Ground-state bootstrap of a circuit of four Josephson junctions on three islands

Superconducting islands 1, 2 and 3 and the ground, 0, are joined by the junctions 1–0, 1–2 (flux phase π), 1–3 and 2–0 (area 2). A junction of the default area, 1, has capacitance C and Josephson energy 6, in units of e²/2C. A further capacitance C joins each of 1–0, 2–0 and 3–0. H = 4nᵀc⁻¹n + V, where c is the capacitance matrix in units of C, nⱼ = −i ∂/∂φⱼ counts Cooper pairs, with no cut-off, and
  V = −6 cos φ₁ − 12 cos φ₂ − 6 cos(φ₁ − φ₃) + 6 cos(φ₁ − φ₂).
Bound the ground energy E₀ on both sides.

Bounds, including derived ones, are rounded outwards (lower ones down, upper ones up). Gaps and growth factors come from the printed numbers.

Here c = [4, −1, −1; −1, 4, 0; −1, 0, 2], so the charging energy is (16n₁² + 8n₁n₂ + 16n₁n₃ + 14n₂² + 4n₂n₃ + 30n₃²)/13. The ground state is invariant under (φ₁, φ₂, φ₃) → (−φ₁, −φ₂, −φ₃). For an angle θ, write i[H, θ] = 2κm with [θ, m] = i, and V′ = i[m, V]. The stationarity of m sin tθ is the recursion 2κt⟨m cos tθ m⟩ = ⟨V′ sin tθ⟩ − ½κt³⟨cos tθ⟩. For instance, at t = 1:
  θ = φ₁: κ = 16/13, m = n₁ + 0.25n₂ + 0.5n₃, V′ = 6 sin φ₁ + 3 sin φ₂ + 3 sin(φ₁ − φ₃) − 4.5 sin(φ₁ − φ₂)
    ⟨m cos θ m⟩ = (156 − 32⟨cos φ₁⟩ − 117⟨cos φ₂⟩ + 78⟨cos φ₃⟩ − 156⟨cos 2φ₁⟩ − 78⟨cos(φ₁ + φ₂)⟩ + 78⟨cos(φ₁ − φ₂)⟩ − 78⟨cos(2φ₁ − φ₃)⟩ + 117⟨cos(2φ₁ − φ₂)⟩)/128
  θ = φ₁ − φ₃: κ = 30/13, m = (4n₁ + n₂ − 11n₃)/15, V′ = 1.6 sin φ₁ + 0.8 sin φ₂ + 6 sin(φ₁ − φ₃) − 1.2 sin(φ₁ − φ₂)
    ⟨m cos θ m⟩ = (195 + 52⟨cos φ₃⟩ − 75⟨cos(φ₁ − φ₃)⟩ − 39⟨cos(φ₂ − φ₃)⟩ − 52⟨cos(2φ₁ − φ₃)⟩ − 26⟨cos(φ₁ + φ₂ − φ₃)⟩ + 26⟨cos(φ₁ − φ₂ − φ₃)⟩ − 195⟨cos(2φ₁ − 2φ₃)⟩ + 39⟨cos(2φ₁ − φ₂ − φ₃)⟩)/300

For a real periodic F, H is the local energy ε = (H exp F)/exp F plus a positive form in the operators ∂ⱼ − ∂ⱼF. Take
  F = cos φ₁ + 2.1 cos φ₂ + cos(φ₁ − φ₃) − 0.9 cos(φ₁ − φ₂)
  ∂₁F = −sin φ₁ − sin(φ₁ − φ₃) + 0.9 sin(φ₁ − φ₂)
  ∂₂F = −2.1 sin φ₂ − 0.9 sin(φ₁ − φ₂)
  ∂₃F = sin(φ₁ − φ₃)
  ε = (−6278 − 4310 cos φ₁ − 11580 cos φ₂ − 800 cos φ₃ + 800 cos 2φ₁ + 840 cos(φ₁ + φ₂) − 4800 cos(φ₁ − φ₃) + 4980 cos(φ₁ − φ₂) + 3087 cos 2φ₂ + 540 cos(φ₂ − φ₃) + 800 cos(2φ₁ − φ₃) − 1080 cos(2φ₁ − φ₂) + 420 cos(φ₁ + φ₂ − φ₃) − 420 cos(φ₁ − φ₂ − φ₃) − 1890 cos(φ₁ − 2φ₂) + 1500 cos(2φ₁ − 2φ₃) − 540 cos(2φ₁ − φ₂ − φ₃) + 891 cos(2φ₁ − 2φ₂))/1300
A sum of squares proves ε ≥ −14.81, so E₀ ≥ −14.81.

At level L, an operator O combines products of up to L of V's exponentials, and of up to L − 1 with one nⱼ. Every state has ⟨O†O⟩ ≥ 0, and the ground state is stationary and has ⟨O†[H, O]⟩ ≥ 0 too. The least and greatest ⟨H⟩ that they allow bound E₀, by exactly checked semidefinite duals. The gap is from the lower bound to the best trial energy, relative to the zero-point energy, E₀ − min V ≈ 5.68.

L | operators | lower, from ⟨O†O⟩ alone | lower | upper | gap | seconds
1 | 12 | −14.75 | −14.46 | none | 0.11 | 0.08
2 | 62 | −13.877 | −13.835 | −12.54 | 0.0023 | 5

Trial states give E₀ ≤ −12.57 (a product state) and E₀ ≤ −13.822 (all |nⱼ| ≤ 9). With constraints left out at level 2:

restriction | lower | distance from the best trial energy grows by
no exponential multiplies an nⱼ | −13.93 | ×8.3
no product of two exponentials | −13.905 | ×6.4
no new operator uses φ₁ | −13.877 | ×4.2
no new operator uses φ₁ − φ₂ | −13.863 | ×3.2
no new operator uses φ₂ | −13.867 | ×3.5

The constraints bound other means too. The last two columns are uncertified.

mean of | certified at level 2, with ⟨H⟩ ≤ the trial energy | an optimum of ⟨O†O⟩ ≥ 0 at level 1 | product state
cos φ₁ | [0.20, 0.36] | 0.28 | 0.39
cos(φ₁ − φ₂) | [−0.09, 0.07] | −0.15 | 0.031
cos(φ₁ − φ₃) | [0.773, 0.785] | 0.78 | 0.65
cos φ₂ | [0.817, 0.829] | 0.79 | 0.80
n₁² | [0.629, 0.697] | 0.54 | 0.78
n₁n₂ | [−0.068, 0.014] | −0.085 | 0 within 10⁻⁴
n₃² | [0.493, 0.522] | 0.41 | 0.45

O = −sin φ₁ + 0.5 sin φ₂ + 0.1 sin(φ₁ − φ₃) − 0.5 sin(φ₁ − φ₂) has zero mean, ⟨O[H, O]⟩ ≤ 1.202 and ⟨O²⟩ ≥ 1.57, so E₁ − E₀ ≤ 0.766 (diagonalization gives 0.579). With a flux phase of 0 on junction 1–2 instead, level 2 and a trial state put E₀ in [−22.2903, −22.2842], lower by at least 8.44. The harmonic approximation min V + ½Σω, with min V ≈ −19.5 and ω ≈ 2.38, 4.90, 5.43, gives −13.145, which is provably too high.